Two spin-½ fermions in a triple well, in one dimension

Two spin-½ fermions (ħ = m = 1) move in the continuum on the whole line, in the potential v(x) = −2/cosh²((x + 2.25)/0.75) − 2/cosh²((x + 0.25)/0.75) − 3/cosh²((x − 2.25)/0.75). They have the Rydberg-dressed repulsion w(r) = 1/[1 + (r/2)⁶]. E is the lowest singlet, and E′ the lowest triplet.

Bounds, including those on v and orbital energies, are rounded outwards (lower ones down, upper ones up). Gaps come from the printed numbers.

Cutting the line at ±7 with Neumann conditions can only lower E, and v ≥ −0.001 outside. With one or two particles out there, their repulsion dropped and the rest bounded as below, the energy is at least −1.790 − 0.001 = −1.791 or −2 × 0.001 = −0.002. So a lower bound for |x| < 7 holds on the whole line, up to −1.791.

Inside the cuts, orbitals 1 to 4 have energies of at least −1.790, −1.333, −0.890, −0.144. Dropping w gives E ≥ −2 × 1.790 = −3.580.

A preliminary trial state gives E ≤ −3.02. Bazley's inequality w ≥ P[P(w + c)⁻¹P]⁻¹P − c holds for any projection P and shift c > 0. If P keeps the orbital products with energy under the cutoff −3.02 + c, all others stay at or above −3.02, and a finite matrix gives the bound. For the orbitals (1,1) alone, ⟨w⟩ ≈ 0.947 would become 1/0.8345 − 0.3 ≈ 0.898 at c = 0.3. The cutoff −2.72 keeps (1,1) and (1,2), where 1/(w + 0.3) ≈ [[0.835, −0.206], [−0.206, 2.479]]. From unrounded entries and orbital energies, H becomes [[−2.6557, 0.1019], [0.1019, −3.0108]], which gives −3.038. The best trial state's main configurations in the first eight orbitals have these uncertified weights.
orbitals | energy | in that matrix's lowest state | in the best trial state
(1,2) | −1.790 − 1.333 = −3.123 | 0.9336 | 0.8624
(1,3) | −1.790 − 0.890 = −2.680 | left out | 0.0646
(1,1) | −2 × 1.790 = −3.580 | 0.0664 | 0.0590
(2,2) | −2 × 1.333 = −2.666 | left out | 0.0107
(2,3) | −1.333 − 0.890 = −2.223 | left out | 0.0012
(1,4) | −1.790 − 0.144 = −1.934 | left out | 0.0007
(2,4) | −1.333 − 0.144 = −1.477 | left out | 0.0006
all others | – | under 0.0005 | 0.0008

Rayleigh–Ritz with walls at ±7 gives upper bounds, and gaps are relative to w's effect, 0.559.
c | cutoff | Neumann states | lower | upper | gap | time
0.3 | −2.72 | 2 | −3.038 | −2.953 | 15% | 20 ms
1.5 | −1.52 | 9 | −3.0227 | −3.0182 | 0.81% | 30 ms
3 | −0.02 | 27 | −3.02161 | −3.02081 | 0.14% | 30 ms
10 | 6.98 | 147 | −3.021403 | −3.021386 | 0.0030% | 40 ms
So −3.021403 ≤ E ≤ −3.021386. Removing one particle leaves one particle in [−1.78961, −1.78960], costing 1.231776 to 1.231803.

The same method encloses the other state.
state | bound without w (inside the cuts) | main orbitals and weight | lower | upper | minus E
lowest triplet | −3.123 | (1,2), 93% | −3.015543 | −3.015530 | [0.005843, 0.005873]

Other repulsions give:
w | E | E′ − E
0.1/[1 + (r/2)⁶] | [−3.48488, −3.48487] | [0.37757, 0.37759]
0.25/[1 + (r/2)⁶] | [−3.34566, −3.34565] | [0.25875, 0.25877]
0.5/[1 + (r/2)⁶] | [−3.13715, −3.13713] | [0.07877, 0.07881]
1.5/[1 + (r/2)⁶] | [−2.98610, −2.98609] | [0.00166, 0.00169]